Solvable potentials from below for a quartic-plus-sextic potential on the half-line

(a) A particle on the half-line x > 0, with ψ(0) = 0, has H = −d²/dx² + V with V = x⁶/4 + x⁴ (ħ²/2m = 1). E₀ < E₁ < … are its levels. Bound the first levels from below, each by its own solvable potential, and enclose the spacing E₁ − E₀.
(b) As in (a), with V = x⁶/4 + 2x⁴.
(c) As in (a), with V = x⁶/4 + 9x⁴.

Bounds are rounded outwards (lower ones down, upper ones up). Percentages and bounds on E₁ − E₀ come from the rounded numbers as printed.

(a) Writing ψ = xf(x) makes f a radial function in 3 dimensions, with ∇²f = f″ + 2f′/x and weight x².

By the min–max principle, V ≥ V₀ + C everywhere puts each level at least C above the matching level of V₀. The best V₀ can differ for each n.

Level n = 0. The harmonic potential V₀ = 9x²/4 has levels eₙ = (3/2)(4n + 3). Since
  V − V₀ + 17/16 = x⁶/4 + x⁴ − 9x²/4 + 17/16 = (x² − 1)²(x²/4 + 1/2) + (x² − 3/4)² ≥ 0
min–max gives E₀ ≥ 9/2 − 17/16 = 55/16.

Level n = 1. The harmonic potential V₀ = 4x² has levels eₙ = 2(4n + 3). Since
  V − V₀ + 3 = x⁶/4 + x⁴ − 4x² + 3 = (x² − 4/3)²(x²/4 + 5/3) + 1/27 ≥ 0
min–max gives E₁ ≥ 14 − 3 = 11.

Level n = 2. The harmonic potential V₀ = 9x² has levels eₙ = 3(4n + 3). Since
  V − V₀ + 25/2 = x⁶/4 + x⁴ − 9x² + 25/2 = (1/4)x²(x² − 2)² + 2(x² − 5/2)² ≥ 0
min–max gives E₂ ≥ 33 − 25/2 = 41/2.

Upper bounds. The eigenvalues of H on any two-dimensional subspace, its Ritz values, lie above E₀ and E₁ in turn. Take φ = e^(−5x²/4) and the orthogonal χ = (x² − 3/5)φ. Matrix elements are taken as (g, Hh) = ∫(g′h′ + Vgh). Averaging over the normalized φ², ⟨xⁿ⁺²⟩/⟨xⁿ⟩ = (n + 3)/5, so ⟨x²⟩ = 3/5, ⟨x⁴⟩ = 3/5, ⟨x⁶⟩ = 21/25, ⟨x⁸⟩ = 189/125 and ⟨x¹⁰⟩ = 2079/625. Then
  (φ, Hφ) = ⟨x⁶/4 + x⁴ + 25x²/4⟩ = 21/100 + 3/5 + 15/4 = 114/25
  (φ, Hχ) = ⟨x⁸/4 + 17x⁶/20 + 113x⁴/20 − 35x²/4⟩ = 189/500 + 357/500 + 339/100 − 21/4 = −96/125
  (χ, Hχ) = ⟨x¹⁰/4 + 7x⁸/10 + 257x⁶/50 − 857x⁴/50 + 49x²/4⟩ = 2079/2500 + 1323/1250 + 5397/1250 − 2571/250 + 147/20 = 2046/625
  ‖χ‖² = ⟨x⁴ − 6x²/5 + 9/25⟩ = 3/5 − 18/25 + 9/25 = 6/25
The Ritz values solve (E − 114/25)(E − 341/25) = 1536/625, so E₀ ≤ 91/10 − √((227/50)² + 1536/625) < 4.30 and E₁ ≤ 91/10 + √((227/50)² + 1536/625) < 13.91.

So 3.43 ≤ E₀ ≤ 4.30 and 11.00 ≤ E₁ ≤ 13.91, which gives 6.70 ≤ E₁ − E₀ ≤ 10.48. Numerically (not certified) the levels are 4.253, 13.618 and 25.692, so the lower bounds 3.43, 11.00 and 20.50 miss by 8.8%, 28% and 55% of the first spacing.

(b) Level n = 0. The harmonic potential V₀ = 4x² has levels eₙ = 2(4n + 3). Since
  V − V₀ + 11/6 = x⁶/4 + 2x⁴ − 4x² + 11/6 = (x² − 1)²(x²/4 + 13/16) + (27/16)(x² − 7/9)² ≥ 0
min–max gives E₀ ≥ 6 − 11/6 = 25/6.

Level n = 1. The harmonic potential V₀ = 25x²/4 has levels eₙ = (5/2)(4n + 3). Since
  V − V₀ + 17/4 = x⁶/4 + 2x⁴ − 25x²/4 + 17/4 = (x² − 1)²(x²/4 + 1/4) + (9/4)(x² − 4/3)² ≥ 0
min–max gives E₁ ≥ 35/2 − 17/4 = 53/4.

Level n = 2. The harmonic potential V₀ = 9x² has levels eₙ = 3(4n + 3). Since
  V − V₀ + 25/3 = x⁶/4 + 2x⁴ − 9x² + 25/3 = (1/4)x²(x² − 2)² + 3(x² − 5/3)² ≥ 0
min–max gives E₂ ≥ 33 − 25/3 = 74/3.

Upper bounds. Take φ = e^(−3x²/2) and the orthogonal χ = (x² − 1/2)φ. Averaging over the normalized φ², ⟨xⁿ⁺²⟩/⟨xⁿ⟩ = (n + 3)/6, so ⟨x²⟩ = 1/2, ⟨x⁴⟩ = 5/12, ⟨x⁶⟩ = 35/72, ⟨x⁸⟩ = 35/48 and ⟨x¹⁰⟩ = 385/288. Then
  (φ, Hφ) = ⟨x⁶/4 + 2x⁴ + 9x²⟩ = 35/288 + 5/6 + 9/2 = 1571/288
  (φ, Hχ) = ⟨x⁸/4 + 15x⁶/8 + 8x⁴ − 21x²/2⟩ = 35/192 + 175/192 + 10/3 − 21/4 = −79/96
  (χ, Hχ) = ⟨x¹⁰/4 + 7x⁸/4 + 113x⁶/16 − 41x⁴/2 + 49x²/4⟩ = 385/1152 + 245/192 + 3955/1152 − 205/24 + 49/8 = 1513/576
  ‖χ‖² = ⟨x⁴ − x² + 1/4⟩ = 5/12 − 1/2 + 1/4 = 1/6
The Ritz values solve (E − 1571/288)(E − 1513/96) = 6241/1536, so E₀ ≤ 3055/288 − √((371/72)² + 6241/1536) < 5.08 and E₁ ≤ 3055/288 + √((371/72)² + 6241/1536) < 16.15.

So 4.16 ≤ E₀ ≤ 5.08 and 13.25 ≤ E₁ ≤ 16.15, which gives 8.17 ≤ E₁ − E₀ ≤ 11.99. Numerically (not certified) the levels are 5.047, 15.848 and 29.494, so the lower bounds 4.16, 13.25 and 24.66 miss by 8.2%, 24% and 45% of the first spacing.

(c) Level n = 0. The harmonic potential V₀ = 9x² has levels eₙ = 3(4n + 3). Since
  V − V₀ + 9/4 = x⁶/4 + 9x⁴ − 9x² + 9/4 = 9(x² − 1/2)² + x⁶/4 ≥ 0
min–max gives E₀ ≥ 9 − 9/4 = 27/4.

Level n = 1. The harmonic potential V₀ = 16x² has levels eₙ = 4(4n + 3). Since
  V − V₀ + 7 = x⁶/4 + 9x⁴ − 16x² + 7 = (x² − 2/3)²(x²/4 + 13/12) + (33/4)(x² − 8/9)² ≥ 0
min–max gives E₁ ≥ 28 − 7 = 21.

Level n = 2. The harmonic potential V₀ = 25x² has levels eₙ = 5(4n + 3). Since
  V − V₀ + 67/4 = x⁶/4 + 9x⁴ − 25x² + 67/4 = (x² − 4/3)²(x²/4 + 20/3) + 3(x² − 23/18)² ≥ 0
min–max gives E₂ ≥ 55 − 67/4 = 153/4.

Upper bounds. Take φ = e^(−9x²/4) and the orthogonal χ = (x² − 1/3)φ. Averaging over the normalized φ², ⟨xⁿ⁺²⟩/⟨xⁿ⟩ = (n + 3)/9, so ⟨x²⟩ = 1/3, ⟨x⁴⟩ = 5/27, ⟨x⁶⟩ = 35/243, ⟨x⁸⟩ = 35/243 and ⟨x¹⁰⟩ = 385/2187. Then
  (φ, Hφ) = ⟨x⁶/4 + 9x⁴ + 81x²/4⟩ = 35/972 + 5/3 + 27/4 = 2054/243
  (φ, Hχ) = ⟨x⁸/4 + 107x⁶/12 + 69x⁴/4 − 63x²/4⟩ = 35/972 + 3745/2916 + 115/36 − 21/4 = −536/729
  (χ, Hχ) = ⟨x¹⁰/4 + 53x⁸/6 + 257x⁶/18 − 61x⁴/2 + 49x²/4⟩ = 385/8748 + 1855/1458 + 8995/4374 − 305/54 + 49/12 = 1318/729
  ‖χ‖² = ⟨x⁴ − 2x²/3 + 1/9⟩ = 5/27 − 2/9 + 1/9 = 2/27
The Ritz values solve (E − 2054/243)(E − 659/27) = 143648/19683, so E₀ ≤ 7985/486 − √((3877/486)² + 143648/19683) < 8.1 and E₁ ≤ 7985/486 + √((3877/486)² + 143648/19683) < 24.9.

So 6.7 ≤ E₀ ≤ 8.1 and 21.0 ≤ E₁ ≤ 24.9, which gives 12.9 ≤ E₁ − E₀ ≤ 18.2. Numerically (not certified) the levels are 7.97, 24.52 and 44.90, so the lower bounds 6.7, 21.0 and 38.2 miss by 7.7%, 21% and 40% of the first spacing.